Temple's inequality for Rydberg atoms with blockade on a graph of six sites and eleven bonds

The bonds ⟨ij⟩ are 1–2, 1–3, 2–4, 2–5, 2–6, 3–4, 3–5, 3–6, 4–5, 4–6, 5–6. Each atom is 0 or 1 (excited, at energy δ), and bonded atoms are never both excited. Each allowed flip has amplitude −g. Enclose the lowest eigenvalue E₀ for
  (a) g = 1; δ = −3
  (b) g = 1; δ = −1
  (c) g = 1; δ = 0

Bounds on energies and overlaps are rounded outwards (lower ones down, upper ones up). Percentages come from the rounded numbers as printed.

(a) No off-diagonal element is positive, so by Perron–Frobenius some ground state is nonnegative and has every symmetry. Up to the site permutations (4 5 6), (2 3) and (4 5), the amplitudes (with their weights) are ψ₁ on 000000 (1), ψ₂ on 100000 (1), ψ₃ on 010000 (2), ψ₄ on 000100 (3), ψ₅ on 100100 (3), ψ₆ on 011000 (1). The weight w counts the configurations that share an amplitude. H is symmetric for the squared norm Σ wψ², and ⟨H⟩ = Σ wψ(Hψ)/Σ wψ². On the amplitudes, H acts as
  (Hψ)₁ = −ψ₂ − 2ψ₃ − 3ψ₄
  (Hψ)₂ = −ψ₁ − 3ψ₂ − 3ψ₅
  (Hψ)₃ = −ψ₁ − 3ψ₃ − ψ₆
  (Hψ)₄ = −ψ₁ − 3ψ₄ − ψ₅
  (Hψ)₅ = −ψ₂ − ψ₄ − 6ψ₅
  (Hψ)₆ = −2ψ₃ − 6ψ₆

Delete row and column 5. What is left maps (2, 1, 2, 1, 5) to (−8, −5, −13, −5, −34), so none of its levels is below the smallest entry-by-entry ratio of the second vector to the first (Barta). By interlacing, the second level of these equations is at least β = −34/5. Then ⟨(H − E₀)(H − β)⟩ ≥ 0 gives E₀ ≥ ⟨H⟩ − σ²/(β − ⟨H⟩), for a state of variance σ² with ⟨H⟩ < β (Temple), while E₀ ≤ ⟨H⟩.

ψ = (1, 3, 0, 1, 4, 1) has Hψ = (−6, −22, −2, −8, −28, −6), and
  ⟨ψ|ψ⟩ = 1 + 9 + 3 + 48 + 1 = 62
  ⟨ψ|Hψ⟩ = −6 − 66 − 24 − 336 − 6 = −438
  ⟨Hψ|Hψ⟩ = 36 + 484 + 8 + 192 + 2352 + 36 = 3108
So ⟨H⟩ = −438/62 = −219/31 ≤ −7.0645 and σ² = 3108/62 − (438/62)² ≈ 0.2216. In terms of the three sums, Temple's bound is (β⟨ψ|Hψ⟩ − ⟨Hψ|Hψ⟩)/(β⟨ψ|ψ⟩ − ⟨ψ|Hψ⟩), so E₀ ≥ [−(34/5)·(−438) − 3108]/[−(34/5)·62 + 438] = −324/41 ≥ −7.9025.

ψ = (4, 13, 2, 5, 16, 3) has Hψ = (−32, −91, −13, −35, −114, −22), and
  ⟨ψ|ψ⟩ = 16 + 169 + 8 + 75 + 768 + 9 = 1045
  ⟨ψ|Hψ⟩ = −128 − 1183 − 52 − 525 − 5472 − 66 = −7426
  ⟨Hψ|Hψ⟩ = 1024 + 8281 + 338 + 3675 + 38988 + 484 = 52790
So ⟨H⟩ = −7426/1045 ≤ −7.1062 and σ² = 52790/1045 − (7426/1045)² ≈ 0.0184. Then E₀ ≥ [−(34/5)·(−7426) − 52790]/[−(34/5)·1045 + 7426] = −5733/800 ≥ −7.1663. This state's squared overlap with the ground state is at least (β − ⟨H⟩)/(β − E₀) (Eckart), and so by the lower bound at least 0.835.

Hence −7.1663 ≤ E₀ ≤ −7.1062, a gap of 5.4% of the trial energy's depth below the best unsymmetrized configuration (at −6). Numerically (uncertified) E₀ ≈ −7.1085, so the lower bound has 96% of the slack.

(b) Now
  (Hψ)₁ = −ψ₂ − 2ψ₃ − 3ψ₄
  (Hψ)₂ = −ψ₁ − ψ₂ − 3ψ₅
  (Hψ)₃ = −ψ₁ − ψ₃ − ψ₆
  (Hψ)₄ = −ψ₁ − ψ₄ − ψ₅
  (Hψ)₅ = −ψ₂ − ψ₄ − 2ψ₅
  (Hψ)₆ = −2ψ₃ − 2ψ₆

Delete row and column 5. What is left maps (5, 2, 4, 2, 5) to (−16, −7, −14, −7, −18), so β = −18/5.

ψ = (3, 4, 1, 2, 3, 1) has Hψ = (−12, −16, −5, −8, −12, −4), and
  ⟨ψ|ψ⟩ = 9 + 16 + 2 + 12 + 27 + 1 = 67
  ⟨ψ|Hψ⟩ = −36 − 64 − 10 − 48 − 108 − 4 = −270
  ⟨Hψ|Hψ⟩ = 144 + 256 + 50 + 192 + 432 + 16 = 1090
So ⟨H⟩ = −270/67 ≤ −4.0298 and σ² = 1090/67 − (270/67)² ≈ 0.0290. Then E₀ ≥ [−(18/5)·(−270) − 1090]/[−(18/5)·67 + 270] = −295/72 ≥ −4.0973.

ψ = (13, 16, 6, 8, 12, 6) has Hψ = (−52, −65, −25, −33, −48, −24), and
  ⟨ψ|ψ⟩ = 169 + 256 + 72 + 192 + 432 + 36 = 1157
  ⟨ψ|Hψ⟩ = −676 − 1040 − 300 − 792 − 1728 − 144 = −4680
  ⟨Hψ|Hψ⟩ = 2704 + 4225 + 1250 + 3267 + 6912 + 576 = 18934
So ⟨H⟩ = −4680/1157 = −360/89 ≤ −4.0449 and σ² = 18934/1157 − (4680/1157)² ≈ 0.0032. Then E₀ ≥ [−(18/5)·(−4680) − 18934]/[−(18/5)·1157 + 4680] = −5215/1287 ≥ −4.0521. This state's squared overlap with the ground state is at least 0.984.

Hence −4.0521 ≤ E₀ ≤ −4.0449, a gap of 0.35% of the trial energy's depth below the best unsymmetrized configuration (at −2). Numerically E₀ ≈ −4.04586, so the lower bound has 87% of the slack.

(c) Now
  (Hψ)₁ = −ψ₂ − 2ψ₃ − 3ψ₄
  (Hψ)₂ = −ψ₁ − 3ψ₅
  (Hψ)₃ = −ψ₁ − ψ₆
  (Hψ)₄ = −ψ₁ − ψ₅
  (Hψ)₅ = −ψ₂ − ψ₄
  (Hψ)₆ = −2ψ₃

Delete row and column 1. What is left maps (3, 1, 1, 2, 1) to (−6, −1, −2, −4, −2), so β = −2.

ψ = (4, 3, 2, 2, 2, 1) has Hψ = (−13, −10, −5, −6, −5, −4), and
  ⟨ψ|ψ⟩ = 16 + 9 + 8 + 12 + 12 + 1 = 58
  ⟨ψ|Hψ⟩ = −52 − 30 − 20 − 36 − 30 − 4 = −172
  ⟨Hψ|Hψ⟩ = 169 + 100 + 50 + 108 + 75 + 16 = 518
So ⟨H⟩ = −172/58 = −86/29 ≤ −2.9655 and σ² = 518/58 − (172/58)² ≈ 0.1367. Then E₀ ≥ [−2·(−172) − 518]/[−2·58 + 172] = −87/28 ≥ −3.1072.

ψ = (15, 11, 6, 7, 6, 4) has Hψ = (−44, −33, −19, −21, −18, −12), and
  ⟨ψ|ψ⟩ = 225 + 121 + 72 + 147 + 108 + 16 = 689
  ⟨ψ|Hψ⟩ = −660 − 363 − 228 − 441 − 324 − 48 = −2064
  ⟨Hψ|Hψ⟩ = 1936 + 1089 + 722 + 1323 + 972 + 144 = 6186
So ⟨H⟩ = −2064/689 ≤ −2.9956 and σ² = 6186/689 − (2064/689)² ≈ 0.0043. Then E₀ ≥ [−2·(−2064) − 6186]/[−2·689 + 2064] = −3. This state's squared overlap with the ground state is at least 0.995.

Hence −3 ≤ E₀ ≤ −2.9956, a gap of 0.15% of the trial energy's depth below the best unsymmetrized configuration (at 0). Numerically E₀ ≈ −2.99695, so the lower bound has 69% of the slack.